# Second-order perturbation theory made rigorous with dressed annihilators: 6 electrons in 4 orbitals of [CH₃CH₂···H···OCH₃]⁻ with H1 1.32 Å from C2 and 1.19 Å from O

The reacting complex [CH₃CH₂···H···OCH₃]⁻, with H1 1.32 Å from C2 and 1.19 Å from O, in a straight line. We keep 6 electrons in 4 localized RHF/6-31G orbitals, and freeze the other 30. Filled in the mean field: 1 = σ(H1–O), 2 = p(O), 3 = σ(H1–C2). Empty: 4 = σ*(C2–H1–O).

H = Σ h_pq E_pq + ½ Σ (pq|rs) (E_pq E_rs − δ_qr E_ps), where E_pq = a†_p↑ a_q↑ + a†_p↓ a_q↓. It is defined by these rounded integrals, in units of 5 millihartree, with h_pq = h_qp and (pq|rs) = (qp|rs) = (rs|pq). Any others are zero.
h11 = −656, h22 = −542, h33 = −413, h44 = −362, h13 = −40, h14 = −51, h34 = 61
(11|11) = 169, (11|22) = 133, (11|33) = 70, (11|44) = 113, (22|22) = 146, (22|33) = 53, (22|44) = 85, (33|33) = 122, (33|44) = 107, (44|44) = 130
(12|12) = 13, (13|13) = 3, (14|14) = 23, (24|24) = 2, (34|34) = 23
(11|13) = 3, (11|14) = 26, (11|34) = −22, (22|13) = −1, (22|14) = 28, (22|34) = −15, (33|13) = 3, (33|14) = −16, (33|34) = 7, (44|13) = 8, (44|14) = −9, (44|34) = −15
(12|24) = 5, (13|14) = −5, (13|34) = −6, (14|34) = 1

Proved bounds are rounded outwards, and the gaps between them come from the printed numbers. Means, estimates and other approximate numbers below are rounded one at a time, so a list of them can miss its exact total in the last digit, and one that shows as zero may just be small.

The aim is to bound the lowest energy E of 6 electrons from below. The plan, which follows Hastings, is to square operators that annihilate the ground state to first order in the repulsion. Write E12 for E_pq with p = 1 and q = 2, n1 = E11, T12 = E12 + E21, a1 = a_1↑ and |A|² = A†A.

## Normal order about the mean field

The mean-field determinant Φ = |2220⟩ has the energy −1793, which is worked out below. Let i and j run over its filled orbitals and a and b over its empty ones, and count holes and excited electrons by x1 = 2 − n1, x2 = 2 − n2, x3 = 2 − n3 and x4 = n4. Then
H = −1793 + F + V + V† + W,
where V = ½ Σ (ia|jb) E_ai E_bj excites two electrons:
V = 11.5 E41² + E41E43 + E42² + 11.5 E43²
W is the rest of the repulsion, written with operators X_pq (p ≤ q) that give zero on Φ: the de-excitations E_ia, the T_ij and T_ab, and δn_p, which is n_p less its value in Φ. It is Σ (pq|rs) X_pq† X_rs, with a factor ½ on each term in which neither X is a de-excitation. That leaves a one-electron operator F. It is the Fock operator, measured from Φ,
97 x1 + 37 x2 + 48 x3 + 200 x4 − 36 T13 − T34
less the self-repulsion that W gives to a single hole or excited electron, which is ½ Σ_k (ik|kj) or ½ Σ_c (ac|cb), summed over the orbitals on its own side:
F = 4.5 x1 − 42.5 x2 − 14.5 x3 + 135 x4 − 33 T13 − T34

## A trial state

H is small enough to diagonalize numerically, so we use the ground state and its energy to choose a short trial state, allowing up to seven configurations and 26 determinants in all. For an upper bound, mix these configurations, where |2220⟩ means a†_1↑ a†_1↓ a†_2↑ a†_2↓ a†_3↑ a†_3↓ acting on the vacuum, and so on:
φ1 = |2220⟩
φ2 = |2202⟩
φ3 = |0222⟩
The determinant |2220⟩ has the energy −2·656 − 2·542 − 2·413 + 169 + 146 + 122 + 4·133 + 4·70 + 4·53 − 2·13 − 2·3 = −1793. By the Slater–Condon rules, the lower triangle of ⟨φi|H + 1793|φj⟩ is
φ1: 0
φ2: 23, 366
φ3: 23, 3, 487
Take ψ = 50 φ1 − 3 φ2 − 2 φ3. Then ⟨ψ|H + 1793|ψ⟩ = −6222 and ⟨ψ|ψ⟩ = 2513, so E ≤ −1793 − 6222/2513 ≤ −1795.47.

For comparison, second-order perturbation theory lowers the energy by Σ (ia|jb)(2 (ia|jb) − (ib|ja))/(ε_a + ε_b − ε_i − ε_j). With the diagonal of the Fock matrix as ε, and one term for each set of orbitals, that is 529/594 + 2/545 + 4/474 + 529/496 ≈ 1.97. It is an estimate, and not a bound in either direction.

## Dropping the rest of the repulsion

W gives zero on Φ, so dropping it costs nothing at first order. But it has to be nonnegative, and the factor ½, or the rounding of the integrals, can spoil that. Here T12² has the coefficient 6.5, |E24|² has 2 and each of their cross terms 5, whose square is more than the product. Add a little of some |X|², and pay for that out of F, using |E_ia|² ≤ x_i + x_a, δn_p² ≤ 2 x_p, and T_pq² ≤ 2 x_p + 2 x_q for two filled or two empty orbitals. Where W has some to spare, it can give to F instead, because an integer q has q² ≥ ±q. We tune these amounts numerically for the best bound, together with the weights of the squares in the next section.

Since the δn add up to zero, δn4 can be eliminated, and an exact Cholesky factorization of the coefficients then shows that
W + 2.9 δn1² + 17 δn2² + 4 δn3² + 1.2 T13² + 14|E14|² + 1.9|E24|² + 5.1|E34|² − 2.1 δn4² ≥ 0.
The terms after W are at most 22.2 x1 + 35.9 x2 + 15.5 x3 + 18.9 x4, which comes out of F.

## Dressing the annihilators

To first order the ground state is (1 − ½ Σ t_iajb E_ai E_bj) Φ, for some amplitudes t. To that order it is annihilated by a_a + θ_a and by a_i† + θ_i, where
θ_a = Σ t_iajb a_i E_bj (summed over i, j, b) and θ_i = −Σ t_iajb a_a† E_bj (summed over a, j, b).
Square each of these with a weight w_p, and add its partner w_p |θ_p†|², and the same for spin down. The squares contain w_p x_p, which comes out of F. Their cross terms add up to exactly V + V† if
t_iajb = (ia|jb)/(w_i + w_a + w_j + w_b).
What remains is the anticommutator w_p (θ†θ + θθ†), in which the partner has cancelled the terms with six fermion operators. To bound it, expand θ = Σ c_m m, where each m is a different product of three operators that create holes or excited electrons. Each m†m + mm† is at most 1. If m and m′ have no factor in common, m† anticommutes with m′. If they share one or two factors, their cross terms are at most ½ |c c′| or |c c′| times the number of holes and excited electrons in the spin orbitals that they don't share.

The constants add up to the second-order formula with w_a in place of ε_a and −w_i in place of ε_i, so the weights should be as large as F allows. Its coefficients of x, after paying for W, are (−17.7, −78.4, −30, 116.1). There are as many holes as excited electrons, so a chemical potential can move any amount from one side to the other. Only the sums w_i + w_a matter, and the tightest limit is about w2 + w4 ≤ 37.7. It can be worth exceeding a limit, but then the leftover one-electron operator goes negative, and that is paid for below. To avoid that, some must also be kept back for the cross terms, and a term b T_pq between two filled or two empty orbitals needs the amounts kept back from them to have a product of about b² or more. We alternate between tuning and adjusting what is kept back for the cross terms, and stop after three adjustments. Tuning the weights numerically, together with the changes to W, gives
w1 = 41, w2 = 18, w3 = 33, w4 = 18
The second-order formula then gives 529/118 + 2/110 + 4/72 + 529/102 ≈ 9.74.
With Σ for the sum over the two spins, and rounding up,
θ1 = −(23/118) a4†E41 − (1/110) a4†E43
41 Σ (θ1†θ1 + θ1θ1†) ≤ 3.13 + 0.08 x1 + 0.08 x3
θ2 = −(2/72) a4†E42
18 Σ (θ2†θ2 + θ2θ2†) ≤ 0.03
θ3 = −(1/110) a4†E41 − (23/102) a4†E43
33 Σ (θ3†θ3 + θ3θ3†) ≤ 3.37 + 0.07 x1 + 0.07 x3
θ4 = (23/118) a1E41 + (1/110) a1E43 + (2/72) a2E42 + (1/110) a3E41 + (23/102) a3E43
18 Σ (θ4†θ4 + θ4θ4†) ≤ 3.24 + 1.04 x1 + 0.22 x2 + 1.05 x3

Subtracting all this leaves the one-electron operator
−59.89 x1 − 96.62 x2 − 64.2 x3 + 98.1 x4 − 33 T13 − T34
It is zero in Φ. Filling the lowest eigenvectors of its matrix, with their eigenvalues bounded in exact arithmetic, shows that it is never below −0.36. Hence
E ≥ −1793 − 3.13 − 0.03 − 3.37 − 3.24 − 0.36 = −1803.13

The lower bound is at most 7.66 below the upper bound. Evaluating each nonnegative part in ψ shows where that slack lies.

| part | slack |
| --- | --- |
| the squares of the dressed operators | 5.67 |
| their partners | 0.03 |
| the bounds on the anticommutators | 0.06 |
| the dropped W, and the bounds on the terms added to it | 1.17 |
| the leftover one-electron operator | 0.72 |
| rounding of the total and of the rows above | 0.01 |

We also tried keeping parts of |E14|² and |E34|² back from W and dressing them too, but tuning showed that little or nothing is worth keeping, so we stay with the simpler proof. For such a try we roughly estimate each de-excitation's gain, and take up to four, in the order of their orbitals, from those whose estimates are over 8% of the largest.

## Result

So −1803.13 ≤ E ≤ −1795.47 is proved for this Hamiltonian. The window is 7.66 wide (about 38 millihartree), against the 2.47 by which the upper bound lies below the mean-field determinant. Diagonalizing in floating point gives E ≈ −1795.53, which isn't part of the proof.

# The same method for one O–H σ bond and two lone pairs of [CH₃CH₂···H···OCH₃]⁻ with H1 1.79 Å from C2 and 1.01 Å from O

The reacting complex [CH₃CH₂···H···OCH₃]⁻, with H1 1.79 Å from C2 and 1.01 Å from O, in a straight line. We keep 6 electrons in 4 localized RHF/6-31G orbitals, and freeze the other 30. Filled in the mean field: 1 = σ(H1–O), 2 = p(O), 3 = sp(C2). Empty: 4 = σ*(H1–O).

H = Σ h_pq E_pq + ½ Σ (pq|rs) (E_pq E_rs − δ_qr E_ps), where E_pq = a†_p↑ a_q↑ + a†_p↓ a_q↓. It is defined by these rounded integrals, in units of 5 millihartree, with h_pq = h_qp and (pq|rs) = (qp|rs) = (rs|pq). Any others are zero.
h11 = −684, h22 = −546, h33 = −343, h44 = −392, h13 = −14, h14 = 56, h34 = −51
(11|11) = 173, (11|22) = 133, (11|33) = 60, (11|44) = 133, (22|22) = 149, (22|33) = 47, (22|44) = 99, (33|33) = 112, (33|44) = 80, (44|44) = 129
(12|12) = 14, (13|13) = 2, (14|14) = 31, (24|24) = 4, (34|34) = 14
(11|13) = −2, (11|14) = −22, (11|34) = 21, (22|13) = −4, (22|14) = −30, (22|34) = 15, (33|13) = 2, (33|14) = 12, (33|34) = −13, (44|13) = 3, (44|14) = 4, (44|34) = 15
(12|23) = −1, (12|24) = −6, (13|14) = 7, (13|34) = 2, (23|24) = 1

The aim is to bound the lowest energy E of 6 electrons from below.

## Normal order about the mean field

The mean-field determinant Φ = |2220⟩ has the energy −1784, which is worked out below. Let i and j run over its filled orbitals and a and b over its empty ones, and count holes and excited electrons by x1 = 2 − n1, x2 = 2 − n2, x3 = 2 − n3 and x4 = n4. Then
H = −1784 + F + V + V† + W,
where V = ½ Σ (ia|jb) E_ai E_bj excites two electrons:
V = 15.5 E41² + 2 E42² + 7 E43²
W is the rest of the repulsion, written with operators X_pq (p ≤ q) that give zero on Φ: the de-excitations E_ia, the T_ij and T_ab, and δn_p, which is n_p less its value in Φ. That leaves a one-electron operator F. It is the Fock operator, measured from Φ,
141 x1 + 51 x2 + 19 x3 + 183 x4 − 21 T13 + 2 T14
less the self-repulsion that W gives to a single hole or excited electron, which is ½ Σ_k (ik|kj) or ½ Σ_c (ac|cb), summed over the orbitals on its own side:
F = 46.5 x1 − 30.5 x2 − 38 x3 + 118.5 x4 − 21.5 T13 + 2 T14

## A trial state

H is small enough to diagonalize numerically, so we use the ground state and its energy to choose a short trial state, allowing up to seven configurations and 26 determinants in all. For an upper bound, mix these configurations, where |2220⟩ means a†_1↑ a†_1↓ a†_2↑ a†_2↓ a†_3↑ a†_3↓ acting on the vacuum, and so on:
φ1 = |2220⟩
φ2 = |0222⟩
φ3 = |2202⟩
The determinant |2220⟩ has the energy −2·684 − 2·546 − 2·343 + 173 + 149 + 112 + 4·133 + 4·60 + 4·47 − 2·14 − 2·2 = −1784. By the Slater–Condon rules, the lower triangle of ⟨φi|H + 1784|φj⟩ is
φ1: 0
φ2: 31, 480
φ3: 14, 2, 353
Take ψ = 50 φ1 − 3 φ2 − 2 φ3. Then ⟨ψ|H + 1784|ψ⟩ = −6344 and ⟨ψ|ψ⟩ = 2513, so E ≤ −1784 − 6344/2513 ≤ −1786.52.

For comparison, second-order perturbation theory lowers the energy by Σ (ia|jb)(2 (ia|jb) − (ib|ja))/(ε_a + ε_b − ε_i − ε_j). With the diagonal of the Fock matrix as ε, and one term for each set of orbitals, that is 961/648 + 16/468 + 196/404 ≈ 2.00.

## Dropping the rest of the repulsion

W gives zero on Φ, so dropping it costs nothing at first order. But it has to be nonnegative, and the factor ½, or the rounding of the integrals, can spoil that. Here T12² has the coefficient 7, |E24|² has 4 and each of their cross terms −6, whose square is more than the product. Add a little of some |X|², and pay for that out of F, using |E_ia|² ≤ x_i + x_a, δn_p² ≤ 2 x_p, and T_pq² ≤ 2 x_p + 2 x_q for two filled or two empty orbitals. Where W has some to spare, it can give to F instead, because an integer q has q² ≥ ±q.

Since the δn add up to zero, δn4 can be eliminated, and an exact Cholesky factorization of the coefficients then shows that
W + 5.1 δn1² + 19 δn2² + 1.7 T13² + 11|E14|² + 0.6 T23² + 1.8|E24|² + 8.5|E34|² − 3.6(δn1 + δn4)² ≥ 0.
Use (δn1 + δn4)² ≥ −x1 + x4. The terms after W are at most 28.2 x1 + 41 x2 + 13.1 x3 + 17.7 x4, which comes out of F.

## Dressing the annihilators

The constants add up to the second-order formula with w_a in place of ε_a and −w_i in place of ε_i, so the weights should be as large as F allows. Its coefficients of x, after paying for W, are (18.3, −71.5, −51.1, 100.8). Only the sums w_i + w_a matter, and the tightest limit is about w2 + w4 ≤ 29.3. It can be worth exceeding a limit, but then the leftover one-electron operator goes negative, and that is paid for below. Tuning the weights numerically, together with the changes to W, gives
w1 = 68, w2 = 14, w3 = 16, w4 = 14
The second-order formula then gives 961/164 + 16/56 + 196/60 ≈ 9.41.
With Σ for the sum over the two spins, and rounding up,
θ1 = −(31/164) a4†E41
68 Σ (θ1†θ1 + θ1θ1†) ≤ 4.86
θ2 = −(4/56) a4†E42
14 Σ (θ2†θ2 + θ2θ2†) ≤ 0.15
θ3 = −(14/60) a4†E43
16 Σ (θ3†θ3 + θ3θ3†) ≤ 1.75
θ4 = (31/164) a1E41 + (4/56) a2E42 + (14/60) a3E43
14 Σ (θ4†θ4 + θ4θ4†) ≤ 2.67 + 0.81 x1 + 0.43 x2 + 0.86 x3

Subtracting all this leaves the one-electron operator
−50.51 x1 − 85.93 x2 − 67.96 x3 + 86.8 x4 − 21.5 T13 + 2 T14
It is zero in Φ. Filling the lowest eigenvectors of its matrix, with their eigenvalues bounded in exact arithmetic, shows that it is never below −0.65. Hence
E ≥ −1784 − 4.86 − 0.15 − 1.75 − 2.67 − 0.65 = −1794.08

The lower bound is at most 7.56 below the upper bound.

| part | slack |
| --- | --- |
| the squares of the dressed operators | 5.23 |
| their partners | 0.03 |
| the bounds on the anticommutators | 0.04 |
| the dropped W, and the bounds on the terms added to it | 1.28 |
| the leftover one-electron operator | 0.97 |
| rounding of the total and of the rows above | 0.01 |

We also tried keeping parts of |E14|² and |E34|² back from W and dressing them too, but tuning showed that little or nothing is worth keeping, so we stay with the simpler proof.

## Result

So −1794.08 ≤ E ≤ −1786.52 is proved for this Hamiltonian. The window is 7.56 wide (about 38 millihartree), against the 2.52 by which the upper bound lies below the mean-field determinant. Diagonalizing in floating point gives E ≈ −1786.58, which isn't part of the proof.

# The same method for one O–H σ bond and two lone pairs of [CH₃CH₂···H···OCH₃]⁻ with H1 2.38 Å from C2 and 0.97 Å from O

The reacting complex [CH₃CH₂···H···OCH₃]⁻, with H1 2.38 Å from C2 and 0.97 Å from O, in a straight line. We keep 6 electrons in 4 localized RHF/6-31G orbitals, and freeze the other 30. Filled in the mean field: 1 = σ(H1–O), 2 = p(O), 3 = sp(C2). Empty: 4 = σ*(H1–O).

H = Σ h_pq E_pq + ½ Σ (pq|rs) (E_pq E_rs − δ_qr E_ps), where E_pq = a†_p↑ a_q↑ + a†_p↓ a_q↓. It is defined by these rounded integrals, in units of 5 millihartree, with h_pq = h_qp and (pq|rs) = (qp|rs) = (rs|pq). Any others are zero.
h11 = −671, h22 = −539, h33 = −289, h44 = −392, h13 = 2, h14 = 63, h34 = −36
(11|11) = 172, (11|22) = 132, (11|33) = 48, (11|44) = 137, (22|22) = 151, (22|33) = 38, (22|44) = 104, (33|33) = 108, (33|44) = 60, (44|44) = 129
(12|12) = 13, (13|13) = 1, (14|14) = 33, (24|24) = 4, (34|34) = 7
(11|13) = −3, (11|14) = −20, (11|34) = 16, (22|13) = −5, (22|14) = −32, (22|34) = 11, (33|13) = 1, (33|14) = 8, (33|34) = −13, (44|34) = 13
(12|23) = −1, (12|24) = −6, (13|14) = 5, (13|34) = 1, (23|24) = 1

The aim is to bound the lowest energy E of 6 electrons from below.

## Normal order about the mean field

The mean-field determinant Φ = |2220⟩ has the energy −1723, which is worked out below. Let i and j run over its filled orbitals and a and b over its empty ones, and count holes and excited electrons by x1 = 2 − n1, x2 = 2 − n2, x3 = 2 − n3 and x4 = n4. Then
H = −1723 + F + V + V† + W,
where V = ½ Σ (ia|jb) E_ai E_bj excites two electrons:
V = 16.5 E41² + 2 E42² + 3.5 E43²
W is the rest of the repulsion, written with operators X_pq (p ≤ q) that give zero on Φ: the de-excitations E_ia, the T_ij and T_ab, and δn_p, which is n_p less its value in Φ. That leaves a one-electron operator F. It is the Fock operator, measured from Φ,
153 x1 + 61 x2 + 10 x3 + 166 x4 − 9 T13 − T34
less the self-repulsion that W gives to a single hole or excited electron, which is ½ Σ_k (ik|kj) or ½ Σ_c (ac|cb), summed over the orbitals on its own side:
F = 60 x1 − 21 x2 − 44.5 x3 + 101.5 x4 − 10.5 T13 − T34

## A trial state

H is small enough to diagonalize numerically, so we use the ground state and its energy to choose a short trial state, allowing up to seven configurations and 26 determinants in all. For an upper bound, mix these configurations, where |2220⟩ means a†_1↑ a†_1↓ a†_2↑ a†_2↓ a†_3↑ a†_3↓ acting on the vacuum, and so on:
φ1 = |2220⟩
φ2 = |0222⟩
φ3 = |2202⟩
The determinant |2220⟩ has the energy −2·671 − 2·539 − 2·289 + 172 + 151 + 108 + 4·132 + 4·48 + 4·38 − 2·13 − 2·1 = −1723. By the Slater–Condon rules, the lower triangle of ⟨φi|H + 1723|φj⟩ is
φ1: 0
φ2: 33, 457
φ3: 7, 1, 363
Take ψ = 100 φ1 − 7 φ2 − 2 φ3. Then ⟨ψ|H + 1723|ψ⟩ = −25127 and ⟨ψ|ψ⟩ = 10053, so E ≤ −1723 − 25127/10053 ≤ −1725.49.

For comparison, second-order perturbation theory lowers the energy by Σ (ia|jb)(2 (ia|jb) − (ib|ja))/(ε_a + ε_b − ε_i − ε_j). With the diagonal of the Fock matrix as ε, and one term for each set of orbitals, that is 1089/638 + 16/454 + 49/352 ≈ 1.88.

## Dropping the rest of the repulsion

W gives zero on Φ, so dropping it costs nothing at first order. But it has to be nonnegative, and the factor ½, or the rounding of the integrals, can spoil that. Here T12² has the coefficient 6.5, |E24|² has 4 and each of their cross terms −6, whose square is more than the product. Add a little of some |X|², and pay for that out of F, using |E_ia|² ≤ x_i + x_a, δn_p² ≤ 2 x_p, and T_pq² ≤ 2 x_p + 2 x_q for two filled or two empty orbitals. Where W has some to spare, it can give to F instead, because an integer q has q² ≥ ±q.

Since the δn add up to zero, δn4 can be eliminated, and an exact Cholesky factorization of the coefficients then shows that
W + 3.2 δn1² + 19 δn2² + 1.1 δn4² + 2 T13² + 1.4|E14|² + 0.6 T23² + 2.1|E24|² + 7.9|E34|² − 6.1 δn3² − 5.2(δn1 + δn4)² ≥ 0.
Use (δn1 + δn4)² ≥ −x1 + x4. The terms after W are at most 17 x1 + 41.3 x2 + 7 x3 + 8.4 x4, which comes out of F.

## Dressing the annihilators

The constants add up to the second-order formula with w_a in place of ε_a and −w_i in place of ε_i, so the weights should be as large as F allows. Its coefficients of x, after paying for W, are (43, −62.3, −51.5, 93.1). Only the sums w_i + w_a matter, and the tightest limit is about w2 + w4 ≤ 30.8. It can be worth exceeding a limit, but then the leftover one-electron operator goes negative, and that is paid for below. Tuning the weights numerically, together with the changes to W, gives
w1 = 112, w2 = 18, w3 = 12, w4 = 12
The second-order formula then gives 1089/248 + 16/60 + 49/48 ≈ 5.68.
With Σ for the sum over the two spins, and rounding up,
θ1 = −(33/248) a4†E41
112 Σ (θ1†θ1 + θ1θ1†) ≤ 3.97
θ2 = −(4/60) a4†E42
18 Σ (θ2†θ2 + θ2θ2†) ≤ 0.16
θ3 = −(7/48) a4†E43
12 Σ (θ3†θ3 + θ3θ3†) ≤ 0.52
θ4 = (33/248) a1E41 + (4/60) a2E42 + (7/48) a3E43
12 Σ (θ4†θ4 + θ4θ4†) ≤ 1.05 + 0.34 x1 + 0.23 x2 + 0.35 x3

Subtracting all this leaves the one-electron operator
−69.34 x1 − 80.53 x2 − 63.85 x3 + 81.1 x4 − 10.5 T13 − T34
It is zero in Φ. Filling the lowest eigenvectors of its matrix, with their eigenvalues bounded in exact arithmetic, shows that it is never below −0.25. Hence
E ≥ −1723 − 3.97 − 0.16 − 0.52 − 1.05 − 0.25 = −1728.95

The lower bound is at most 3.46 below the upper bound.

| part | slack |
| --- | --- |
| the squares of the dressed operators | 2.00 |
| their partners | 0.02 |
| the bounds on the anticommutators | 0.03 |
| the dropped W, and the bounds on the terms added to it | 1.01 |
| the leftover one-electron operator | 0.38 |
| rounding of the total and of the rows above | 0.02 |

We also tried keeping parts of |E14|² and |E34|² back from W and dressing them too, but tuning showed that little or nothing is worth keeping, so we stay with the simpler proof.

## Result

So −1728.95 ≤ E ≤ −1725.49 is proved for this Hamiltonian. The window is 3.46 wide (about 17 millihartree), against the 2.49 by which the upper bound lies below the mean-field determinant. Diagonalizing in floating point gives E ≈ −1725.57, which isn't part of the proof.